# Turning a rounded numerical certificate into a proof: one N–Cl σ bond and one lone pair of chloramine

Chloramine (ClH₂N, SMILES NCl). Bond lengths in Å: N–Cl 1.75. We keep 4 electrons in 3 localized RHF/def2-SVP orbitals, and freeze the other 22. Filled in the mean field: 1 = p(Cl), 2 = σ(N–Cl). Empty: 3 = σ*(N–Cl).

H = Σ h_pq E_pq + ½ Σ (pq|rs) (E_pq E_rs − δ_qr E_ps), where E_pq = a†_p↑ a_q↑ + a†_p↓ a_q↓. It is defined by these rounded integrals, in millihartree, with h_pq = h_qp and (pq|rs) = (qp|rs) = (rs|pq). Any others are zero.
h11 = −1811, h22 = −2194, h33 = −1488, h23 = 126
(11|11) = 536, (11|22) = 416, (11|33) = 401, (22|22) = 624, (22|33) = 559, (33|33) = 556
(12|12) = 22, (13|13) = 20, (23|23) = 156
(11|23) = −93, (22|23) = 41, (33|23) = 64
(12|13) = −19

Proved bounds are rounded outwards, and the gaps between them come from the printed numbers. Means, estimates and other approximate numbers below are rounded one at a time, so a list of them can miss its exact total in the last digit, and one that shows as zero may just be small.

Let E be the lowest energy of 4 electrons with total spin 0. A numerical solver can find a sum of squares that nearly equals H − L, but its output is inexact, so it proves nothing as it stands. The aim is to repair it while giving up as little of L as possible. We keep very few digits here, so that the cost of each step shows.

## A trial state

H is small enough to diagonalize numerically, so we use the ground state and its energy to choose a short trial state, allowing up to nine configurations and 30 determinants in all. For an upper bound, mix these configurations, where |220⟩ means a†_1↑ a†_1↓ a†_2↑ a†_2↓ acting on the vacuum, and so on:
φ1 = |220⟩
φ2 = |202⟩
The determinant |220⟩ has the energy −2·1811 − 2·2194 + 536 + 624 + 4·416 − 2·22 = −5230. By the Slater–Condon rules, the lower triangle of ⟨φi|H + 5230|φj⟩ is
φ1: 0
φ2: 156, 1288
Take ψ = 50 φ1 − 6 φ2. Then ⟨ψ|H + 5230|ψ⟩ = −47232 and ⟨ψ|ψ⟩ = 2536, so E ≤ −5230 − 47232/2536 ≤ −5248.6.

## The solver's answer

Let e_pqrs = E_pq E_rs − δ_qr E_ps, n_p = E_pp and T_pq = E_pq + E_qp, with numbers in place of subscripts, as in e1123, let N count the electrons, and let S² be the square of their total spin. P_pp = a_p↓ a_p↑ and P_pq = a_q↓ a_p↑ + a_p↓ a_q↑ remove singlet pairs. R_pq = (√2 a_q↑ a_p↑, a_q↓ a_p↑ + a_q↑ a_p↓, √2 a_q↓ a_p↓) removes a triplet pair. S_pq = ½ a_p† σ a_q, with σ the Pauli matrices, is a spin vector. Products of vectors are summed over their components. We give the solver a small penalty, refined over three runs, that favours using fewer operators. The solver says that H − L ≈ Σ G_XY X†Y + Z, with L = −5249, where
Z = (N − 4)(−1055 + 218 n1 + 293 n2 + 287 n3 + 20 T23) + 11 S²
vanishes on the states in question. G should be positive semidefinite, which would make the first part a sum of squares. It has these blocks, shown by their lower triangles.

Block 1:
P11†: 115
P22†: 79, 54
P33†: 12, 8, 1
P23†: 1, 1, 0, 0

Block 2:
R23†: 143

Block 3:
n1: 1
n2: −1, 1
E23: −17, 16, 385
E32: −2, 2, 46, 5
n3: −1, 1, 19, 2, 1

Block 4:
E12: 75
E13: 32, 79
E21: −10, −4, 1
E31: 1, 1, 0, 0

Block 5:
S11: 0
S22: 0, 0
S23: 11, −3, 316
S32: −1, 0, −38, 4
S33: −1, 0, −34, 4, 4

Block 6:
S12: 173
S13: 184, 196
S21: 24, 25, 3
S31: −3, −4, 0, 0

## What is wrong with it

First, the identity isn't exact. To find the error ε = H − L − Z − Σ G X†Y, put everything in normal order, using
P_pr†P_qs = e_pqrs + e_psrq, halved for each P with two equal indices
R_pr†R_qs = e_pqrs − e_psrq
E_qp†E_rs = e_pqrs + δ_qr E_ps
S_qp†S_rs = ¾ δ_qr E_ps − ¼ e_pqrs − ½ e_psrq
The adjoints of P and R give the same two-electron terms, along with one-electron terms and constants from their commutators. An operator and its adjoint have the same mean in a real state, so we count them together. For example, here are a few coefficients in H, less those in Z and in each block that has them:
e1111: 268 − 209.75 − 57.5 − 1 = −0.25
e1123: −186 − 40 + 38 + 5 + 184 = 1
e1133: 401 − 499.5 + 2 − 0.5 + 98 = 1
e2223: 82 − 40 − 2 − 36 − 4.5 = −0.5
e2233: 559 − 574.5 − 143 − 2 + 160 = −0.5
Altogether,
ε = 1 + 0.5 E11 + E22 − 3.5 E23 − 2.25 E33 − 0.25 e1111 + 0.5 e1122 + e1123 + e1133 − e1212 − e1213 + e1221 − 0.75 e2222 − 0.5 e2223 − 0.5 e2233 − e2323 + e2333 + 0.75 e3333

Second, an optimal G has eigenvalues at zero, and rounding pushes some of them below it. The blocks' lowest eigenvalues, rounded down and checked exactly, are −0.43, 143, −0.63, −0.38, −1 and −0.65.

## The crudest repair

The mean of each E is at most 2 in size, and that of each e at most 4. Adding up the sizes of the coefficients gives ε ≥ 1 − 2·7.25 − 4·10.25 = −54.5. A block whose lowest eigenvalue is −η is at least −η Σ X†X, and each X†X is at most its largest eigenvalue:
block 1: Σ X†X ≤ 1 + 1 + 1 + 2 = 5
block 3: Σ X†X ≤ 4 + 4 + 2 + 2 + 4 = 16
block 4: Σ X†X ≤ 2 + 2 + 2 + 2 = 8
block 5: Σ X†X ≤ 0.75 + 0.75 + 1.5 + 1.5 + 0.75 = 5.25
block 6: Σ X†X ≤ 1.5 + 1.5 + 1.5 + 1.5 = 6
So E ≥ −5249 − 54.5 − 5·0.43 − 16·0.63 − 8·0.38 − 5.25·1 − 6·0.65 = −5327.92.

## Using the number of pairs

That allows every term of ε to be as bad as the limits of 2 and 4 permit, all at once, although its mean in ψ is only about 2.2. A better way is to treat ε like a Hamiltonian. For a fixed number of particles it is a constant plus a sum over pairs, with its one-particle part shared among each particle's partners. So it is at least that constant, plus the number of singlet pairs times the lowest singlet eigenvalue of that two-particle matrix, and the same for triplets. Here the electrons form 3 singlet and 3 triplet pairs, and the 2 holes 1 and 0. With the eigenvalues rounded down,
by electrons, ε ≥ 1 − 3·2.84 − 3·0.92 = −10.28
by holes, ε ≥ 1 − 4.74 = −3.74

The same method applies to the sum of the terms −η Σ X†X, whose mean in ψ is about −10.0. By electrons, it is at least −2.15 − 3·2.47 − 3·0.74 = −11.78. By holes, it is at least −7.56 − 2.84 = −10.4. So E ≥ −5249 − 3.74 − 10.4 = −5263.14.

## Letting the pair blocks absorb the errors

An error only matters in the directions where G is nearly zero. Elsewhere G can absorb it for nothing. The blocks of P and R are themselves a two-particle matrix for electrons, and those of their adjoints are one for holes. So add ε, and the terms −η Σ X†X of all the other blocks, to one of these before taking its lowest eigenvalues.
With blocks 1 and 2, by holes, the sum is at least −6.56 − 3.57 = −10.13.
So E ≥ −5249 − 10.13 = −5259.13.

## Raising only the cheap diagonal entries

Adding η to every diagonal entry of a block costs η times the mean of Σ X†X. It may be cheaper to raise only the entries that its negative directions need, and among those to prefer an X†X with a small mean in ψ.
In block 3 the means are about 4.00, 3.94, 0.03, 1.97 and 0.06. Adding 0.1 for n1, 0.1 for n2, 0.8 for E32 and 1.1 for n3 makes it positive.
In block 4 the means are about 0.00, 0.00, 0.03 and 1.97. Adding 0.8 for E21 and 0.1 for E31 makes it positive.
In block 5 the means are about 0.00, 0.00, 0.02, 1.48 and 0.00. Adding 1.8 for S11, 1.7 for S22, 0.9 for S32 and 0.5 for S33 makes it positive.
In block 6 the means are about 0.00, 0.00, 0.02 and 1.48. Adding 1.9 for S13, 1.2 for S21 and 0.5 for S31 makes it positive.
With these in place of the terms in η, the sum by holes is at least −4.2 − 4.36 = −8.56. So E ≥ −5249 − 8.56 = −5257.56.

## Writing out the squares instead

Another way to make a block positive is to write it as explicit squares. Complete the square on its largest diagonal entry, round the coefficients, and repeat until only rounding errors are left. Squares are positive however they are rounded, and what is left of the block joins ε.
block 3: 385|E23 − 0.04 n1 + 0.04 n2 + 0.12 E32 + 0.05 n3|²
block 4: 79|E13 + 0.41 E12 − 0.05 E21 + 0.01 E31|² + 61.7|E12 − 0.14 E21 + 0.01 E31|²
block 5: 316|S23 + 0.03 S11 − 0.01 S22 − 0.12 S32 − 0.11 S33|²
block 6: 196|S13 + 0.94 S12 + 0.13 S21 − 0.02 S31|²
With no terms in η, the sum by holes is then at least 1.15 − 9.85 = −8.7. So E ≥ −5249 − 8.7 = −5257.7.

## What each repair costs

| repair | loss from L, in millihartree |
| --- | --- |
| adding up the sizes | 78.9 |
| counting pairs | 14.1 |
| absorbing the errors | 10.1 |
| raising only the cheap entries | 8.56 |
| writing out the squares | 8.70 |

## Result

So, rounding outwards, −5257.6 ≤ E ≤ −5248.6 is proved for this Hamiltonian. The window is 9.0 millihartree wide. Diagonalizing in floating point gives E ≈ −5248.9, which isn't part of the proof.

# The same method for one N–Cl σ bond and one lone pair of chloramine with its N–Cl bond stretched to 2.25 Å

Chloramine (ClH₂N, SMILES NCl), with its N–Cl bond stretched from 1.75 to 2.25 Å. We keep 4 electrons in 3 localized RHF/def2-SVP orbitals, and freeze the other 22. Filled in the mean field: 1 = p(Cl), 2 = σ(N–Cl). Empty: 3 = σ*(N–Cl).

H = Σ h_pq E_pq + ½ Σ (pq|rs) (E_pq E_rs − δ_qr E_ps), where E_pq = a†_p↑ a_q↑ + a†_p↓ a_q↓. It is defined by these rounded integrals, in millihartree, with h_pq = h_qp and (pq|rs) = (qp|rs) = (rs|pq). Any others are zero.
h11 = −1721, h22 = −1721, h33 = −1363, h23 = 210
(11|11) = 533, (11|22) = 383, (11|33) = 340, (22|22) = 469, (22|33) = 457, (33|33) = 518
(12|12) = 19, (13|13) = 14, (23|23) = 161
(11|23) = −114, (22|23) = 3, (33|23) = 83
(12|13) = −16

Let E be the lowest energy of 4 electrons with total spin 0.

## A trial state

H is small enough to diagonalize numerically, so we use the ground state and its energy to choose a short trial state, allowing up to nine configurations and 30 determinants in all. For an upper bound, mix these configurations, where |2↑↓⟩ means a†_1↑ a†_1↓ a†_2↑ a†_3↓ acting on the vacuum, and so on:
φ1 = |220⟩
φ2 = |202⟩
φ3 = |2↑↓⟩ − |2↓↑⟩
The determinant |220⟩ has the energy −2·1721 − 2·1721 + 533 + 469 + 4·383 − 2·19 = −4388. By the Slater–Condon rules, the lower triangle of ⟨φi|H + 4388|φj⟩ is
φ1: 0
φ2: 161, 603
φ3: 2, 162, 852
Take ψ = 50 φ1 − 13 φ2 + 2 φ3. Then ⟨ψ|H + 4388|ψ⟩ = −112009 and ⟨ψ|ψ⟩ = 2677, so E ≤ −4388 − 112009/2677 ≤ −4429.8.

## The solver's answer

The solver says that H − L ≈ Σ G_XY X†Y + Z, with L = −4430, where
Z = (N − 4)(−1024 + 199 n1 + 206 n2 + 271 n3 − 15 T23) − 31 S²
vanishes on the states in question. G should be positive semidefinite, which would make the first part a sum of squares. It has these blocks, shown by their lower triangles.

Block 1:
P11†: 83
P22†: 25, 8
P33†: 7, 2, 1
P23†: −11, −3, −1, 1

Block 2:
R23†: 40

Block 3:
n1: 4
n2: −3, 2
E23: −27, 18, 197
E32: −7, 5, 51, 13
n3: −5, 3, 36, 9, 6

Block 4:
E12: 4
E13: 15, 53
E21: 0, −1, 0
E31: 0, 1, 0, 0

Block 5:
S11: 0
S22: 0, 0
S23: −4, 3, 161
S32: 1, −1, −38, 9
S33: 2, −2, −95, 22, 56

Block 6:
S12: 64
S13: 131, 269
S21: 4, 8, 0
S31: −2, −4, 0, 0

## What is wrong with it

First, the identity isn't exact.
For example, here are a few coefficients in H, less those in Z and in each block that has them:
e1123: −228 + 30 + 68 − 1.5 + 131 = −0.5
e1331: 14 − 31 − 53 + 2 + 67.25 = −0.75
e2223: 6 + 30 + 6 − 46 + 3 = −1
e2233: 457 − 492.5 − 1 − 40 − 6 + 84 = 1.5
e2332: 161 − 31 − 1 + 40 − 210 + 40.5 = −0.5
Altogether,
ε = 2.25 E11 − 0.5 E22 + 4 E23 − 1.25 E33 − 1.25 e1111 + 0.5 e1122 − 0.5 e1123 + e1213 + 0.5 e1231 − e1313 − 0.75 e1331 − 0.75 e2222 − e2223 + 1.5 e2233 − 0.5 e2332 − 1.5 e2333 + 0.25 e3333

Second, an optimal G has eigenvalues at zero, and rounding pushes some of them below it. The blocks' lowest eigenvalues, rounded down and checked exactly, are −0.54, 40, −0.75, −0.53, −0.57 and −0.33.

## The crudest repair

Adding up the sizes of the coefficients gives ε ≥ −2·8 − 4·11 = −60. A block whose lowest eigenvalue is −η is at least −η Σ X†X, and each X†X is at most its largest eigenvalue:
block 1: Σ X†X ≤ 1 + 1 + 1 + 2 = 5
block 3: Σ X†X ≤ 4 + 4 + 2 + 2 + 4 = 16
block 4: Σ X†X ≤ 2 + 2 + 2 + 2 = 8
block 5: Σ X†X ≤ 0.75 + 0.75 + 1.5 + 1.5 + 0.75 = 5.25
block 6: Σ X†X ≤ 1.5 + 1.5 + 1.5 + 1.5 = 6
So E ≥ −4430 − 60 − 5·0.54 − 16·0.75 − 8·0.53 − 5.25·0.57 − 6·0.33 = −4513.9125.

## Using the number of pairs

That allows every term of ε to be as bad as the limits of 2 and 4 permit, all at once, although its mean in ψ is only about 1.6. A better way is to treat ε like a Hamiltonian. Here the electrons form 3 singlet and 3 triplet pairs, and the 2 holes 1 and 0. With the eigenvalues rounded down,
by electrons, ε ≥ −3·1.91 + 3·0.91 = −3
by holes, ε ≥ 8 − 7.35 = 0.65

The same method applies to the sum of the terms −η Σ X†X, whose mean in ψ is about −10.5. By electrons, it is at least −2.7 − 3·3.1 − 3·0.19 = −12.57. By holes, it is at least −9 − 1.99 = −10.99. So E ≥ −4430 + 0.65 − 10.99 = −4440.34.

## Letting the pair blocks absorb the errors

The blocks of P and R are themselves a two-particle matrix for electrons, and those of their adjoints are one for holes. So add ε, and the terms −η Σ X†X of all the other blocks, to one of these before taking its lowest eigenvalues.
With blocks 1 and 2, by holes, the sum is at least −1 − 8.15 = −9.15.
So E ≥ −4430 − 9.15 = −4439.15.

## Raising only the cheap diagonal entries

In block 3 the means are about 4.00, 3.74, 0.13, 1.87 and 0.26. Adding 0.3 for n1, 0.6 for n2, 0.6 for E32 and 1 for n3 makes it positive.
In block 4 the means are about 0.00, 0.00, 0.13 and 1.87. Adding 1.7 for E12, 0.3 for E21 and 0.2 for E31 makes it positive.
In block 5 the means are about 0.00, 0.00, 0.09, 1.40 and 0.00. Adding 0.3 for S11, 1.2 for S22, 2 for S23 and 0.3 for S33 makes it positive.
In block 6 the means are about 0.00, 0.00, 0.10 and 1.40. Adding 0.1 for S12, 0.7 for S21 and 0.2 for S31 makes it positive.
With these in place of the terms in η, the sum by holes is at least 0.4 − 8.31 = −7.91. So E ≥ −4430 − 7.91 = −4437.91.

## Writing out the squares instead

block 3: 197|E23 − 0.14 n1 + 0.09 n2 + 0.26 E32 + 0.18 n3|²
block 4: 53|E13 + 0.28 E12 − 0.02 E21 + 0.02 E31|²
block 5: 161|S23 − 0.02 S11 + 0.02 S22 − 0.24 S32 − 0.59 S33|²
block 6: 269|S13 + 0.49 S12 + 0.03 S21 − 0.01 S31|²
With no terms in η, the sum by holes is then at least 2.6828 − 8.76 = −6.0772. So E ≥ −4430 − 6.0772 = −4436.0772.

## What each repair costs

| repair | loss from L, in millihartree |
| --- | --- |
| adding up the sizes | 83.9 |
| counting pairs | 10.3 |
| absorbing the errors | 9.15 |
| raising only the cheap entries | 7.91 |
| writing out the squares | 6.08 |

## Result

So, rounding outwards, −4436.1 ≤ E ≤ −4429.8 is proved for this Hamiltonian. The window is 6.3 millihartree wide. Diagonalizing in floating point gives E ≈ −4430.0, which isn't part of the proof.

# The same method for one N–Cl σ bond and one lone pair of chloramine with its N–Cl bond stretched to 3.65 Å

Chloramine (ClH₂N, SMILES NCl), with its N–Cl bond stretched from 1.75 to 3.65 Å. We keep 4 electrons in 3 localized RHF/def2-SVP orbitals, and freeze the other 22. Filled in the mean field: 1 = p(Cl), 2 = σ(N–Cl). Empty: 3 = σ*(N–Cl).

H = Σ h_pq E_pq + ½ Σ (pq|rs) (E_pq E_rs − δ_qr E_ps), where E_pq = a†_p↑ a_q↑ + a†_p↓ a_q↓. It is defined by these rounded integrals, in millihartree, with h_pq = h_qp and (pq|rs) = (qp|rs) = (rs|pq). Any others are zero.
h11 = −1621, h22 = −1402, h33 = −1088, h23 = 328
(11|11) = 529, (11|22) = 366, (11|33) = 243, (22|22) = 371, (22|33) = 340, (33|33) = 480
(12|12) = 20, (13|13) = 9, (23|23) = 180
(11|23) = −146, (22|23) = −50, (33|23) = 123
(12|13) = −13

Let E be the lowest energy of 4 electrons with total spin 0.

## A trial state

H is small enough to diagonalize numerically, so we use the ground state and its energy to choose a short trial state, allowing up to nine configurations and 30 determinants in all. For an upper bound, mix these configurations, where |2↑↓⟩ means a†_1↑ a†_1↓ a†_2↑ a†_3↓ acting on the vacuum, and so on:
φ1 = |220⟩
φ2 = |202⟩
φ3 = |2↑↓⟩ − |2↓↑⟩
The determinant |220⟩ has the energy −2·1621 − 2·1402 + 529 + 371 + 4·366 − 2·20 = −3722. By the Slater–Condon rules, the lower triangle of ⟨φi|H + 3722|φj⟩ is
φ1: 0
φ2: 180, 267
φ3: −2, 344, 456
Take ψ = 20 φ1 − 15 φ2 + 7 φ3. Then ⟨ψ|H + 3722|ψ⟩ = −98381 and ⟨ψ|ψ⟩ = 723, so E ≤ −3722 − 98381/723 ≤ −3858.0.

## The solver's answer

The solver says that H − L ≈ Σ G_XY X†Y + Z, with L = −3858.1, where
Z = (N − 4)(−944 + 204 n1 + 164 n2 + 114 n3 − 77 T23) − 22 S²
vanishes on the states in question. G should be positive semidefinite, which would make the first part a sum of squares. It has these blocks, shown by their lower triangles.

Block 1:
P22: 9
P33: 37, 147
P23: 26, 102, 71

Block 2:
P11†: 61
P22†: 21, 7
P33†: 7, 2, 1
P23†: −13, −4, −2, 3

Block 3:
P12†: 1
P13†: −1, 0

Block 4:
R23†: 1

Block 5:
n1: 14
n2: −3, 1
E23: −30, 7, 62
E32: −22, 5, 47, 35
n3: −25, 6, 52, 39, 43

Block 6:
E12: 3
E13: −3, 3

Block 7:
S11: 1
S22: 2, 6
S23: 8, 18, 62
S32: −4, −9, −31, 16
S33: −3, −7, −24, 12, 10

Block 8:
S12: 12
S13: 30, 77
S21: 0, 1, 0
S31: 0, −1, 0, 0

## What is wrong with it

First, the identity isn't exact.
For example, here are a few coefficients in H, less those in Z and in each block that has them:
e1331: 9 − 22 − 3 − 3 + 19.25 = 0.25
e2222: 185.5 − 180.5 − 4.5 − 3.5 − 1 + 4.5 = 0.5
e2223: −100 + 154 − 52 + 8 − 24 + 13.5 = −0.5
e2233: 340 − 289 − 71 − 3 − 1 − 12 + 35.5 = −0.5
e2332: 180 − 22 − 71 − 3 + 1 − 97 + 12.5 = 0.5
Altogether,
ε = −0.9 − 1.25 E11 + 4 E23 + 1.75 E33 + 0.25 e1111 − e1122 + e1133 − e1212 + 1.5 e1213 − e1221 + e1231 + 0.5 e1313 + 0.25 e1331 + 0.5 e2222 − 0.5 e2223 − 0.5 e2233 + 0.5 e2323 + 0.5 e2332

Second, an optimal G has eigenvalues at zero, and rounding pushes some of them below it. The blocks' lowest eigenvalues, rounded down and checked exactly, are −0.47, −0.47, −0.62, 1, −0.91, 0, −0.15 and −0.41.

## The crudest repair

Adding up the sizes of the coefficients gives ε ≥ −0.9 − 2·7 − 4·10 = −54.9. A block whose lowest eigenvalue is −η is at least −η Σ X†X, and each X†X is at most its largest eigenvalue:
block 1: Σ X†X ≤ 1 + 1 + 2 = 4
block 2: Σ X†X ≤ 1 + 1 + 1 + 2 = 5
block 3: Σ X†X ≤ 2 + 2 = 4
block 5: Σ X†X ≤ 4 + 4 + 2 + 2 + 4 = 16
block 7: Σ X†X ≤ 0.75 + 0.75 + 1.5 + 1.5 + 0.75 = 5.25
block 8: Σ X†X ≤ 1.5 + 1.5 + 1.5 + 1.5 = 6
So E ≥ −3858.1 − 54.9 − 4·0.47 − 5·0.47 − 4·0.62 − 16·0.91 − 5.25·0.15 − 6·0.41 = −3937.5175.

## Using the number of pairs

That allows every term of ε to be as bad as the limits of 2 and 4 permit, all at once, although its mean in ψ is only about −1.3. A better way is to treat ε like a Hamiltonian. Here the electrons form 3 singlet and 3 triplet pairs, and the 2 holes 1 and 0. With the eigenvalues rounded down,
by electrons, ε ≥ −0.9 − 3·2.75 − 3·0.44 = −10.47
by holes, ε ≥ 0.1 − 4.89 = −4.79

The same method applies to the sum of the terms −η Σ X†X, whose mean in ψ is about −11.0. By electrons, it is at least −4.83 − 3·4.01 − 3·0.04 = −16.98. By holes, it is at least −12.8 + 0.98 = −11.82. So E ≥ −3858.1 − 4.79 − 11.82 = −3874.71.

## Letting the pair blocks absorb the errors

The blocks of P and R are themselves a two-particle matrix for electrons, and those of their adjoints are one for holes. So add ε, and the terms −η Σ X†X of all the other blocks, to one of these before taking its lowest eigenvalues.
With block 1, by electrons, the sum is at least −5.73 − 3·3.81 − 3·0.48 = −18.6.
With blocks 2, 3 and 4, by holes, the sum is at least −12.7 − 2.79 = −15.49.
So E ≥ −3858.1 − 15.49 = −3873.59.
We try the remaining repairs only by holes.

## Raising only the cheap diagonal entries

In block 1 the means are about 0.55, 0.31 and 0.27. Adding 0.6 for P22 and 0.2 for P23 makes it positive.
In block 5 the means are about 4.00, 2.35, 0.89, 1.38 and 1.38. Adding 0.6 for n1, 0.5 for n2, 2.6 for E23, 0.3 for E32 and 1.9 for n3 makes it positive.
In block 7 the means are about 0.00, 0.10, 0.47, 0.83 and 0.10. Adding 0.2 for S11 makes it positive.
In block 8 the means are about 0.00, 0.00, 0.57 and 0.93. Adding 1.6 for S12, 0.3 for S21 and 0.2 for S31 makes it positive.
With these in place of the terms in η, the sum by holes is at least −12.9 − 0.9 = −13.8. So E ≥ −3858.1 − 13.8 = −3871.9.

## Writing out the squares instead

block 1: 147|P33 + 0.25 P22 + 0.69 P23|²
block 5: 62|E23 − 0.48 n1 + 0.11 n2 + 0.76 E32 + 0.84 n3|²
block 7: 62|S23 + 0.13 S11 + 0.29 S22 − 0.5 S32 − 0.39 S33|²
block 8: 77|S13 + 0.39 S12 + 0.01 S21 − 0.01 S31|²
With no terms in η, the sum by holes is then at least 3.1559 − 8.27 = −5.1141. So E ≥ −3858.1 − 5.1141 = −3863.2141.

## What each repair costs

| repair | loss from L, in millihartree |
| --- | --- |
| adding up the sizes | 79.4 |
| counting pairs | 16.6 |
| absorbing the errors | 15.5 |
| raising only the cheap entries | 13.8 |
| writing out the squares | 5.11 |

## Result

So, rounding outwards, −3863.3 ≤ E ≤ −3858.0 is proved for this Hamiltonian. The window is 5.3 millihartree wide. Diagonalizing in floating point gives E ≈ −3858.1, which isn't part of the proof.